Slicing a valley into transverse oscillators

A particle in two dimensions has H = −∇² + V with V = 2x² + (4x² + 2)²(y − x/4)² (ħ²/2m = 1). E₀ is its lowest energy. Bound E₀ from below by solving for y at fixed x, and from above by a trial state.

Bounds are rounded outwards (lower ones down, upper ones up). Gaps and percentages come from the rounded numbers as printed.

At fixed x the y oscillator has energy at least 4x² + 2. So E₀ is at least the lowest level of a particle on the line, for which now V = 6x² + 2. Its ground state is even, so work on x > 0. For real W(x), integrating ‖ψ′ + Wψ‖² by parts gives H = A†A + U, with A = d/dx + W and U = V + W′ − W² (W(0) = 0 leaves no boundary term). As A†A ≥ 0, E₀ ≥ inf U, and a number lies under U if the difference can be written with no negative term.

With W = ax, U = (6 − a²)x² + a + 2, and inf U is largest near a = 2.45. For W = 39x/16,
  W′ = 39/16 and W² = 1521x²/256
  U = 15x²/256 + 71/16
  U − 71/16 = 15x²/256 ≥ 0
so E₀ ≥ 71/16 > 4.437.

Upper bound, in the plane. Under ψ², let x and y − κx/4 be independent Gaussians with variances α and β, and means 0. The Gaussian has ⟨H⟩ = 1/(4α) + 1/(4β) + κ²/(64β) + 2α + β(48α² + 16α + 4) + (1 − κ)²(15α³ + 3α² + α/4), and α = 1/6, β = 1/6 and κ = 2/3 give E₀ ≤ 3/2 + 3/2 + 1/24 + 1/3 + 4/3 + 7/324 = 3065/648 < 4.730.

So 4.437 ≤ E₀ ≤ 4.730, a gap of 6.4% of the zero-point energy. Numerically (uncertified) E₀ ≈ 4.5867. On the same scale the lower bound misses it by 3.3%, and the upper by 3.1%. The problem on the line has its level near 4.4495, so slicing causes 92% of the best lower bound's miss.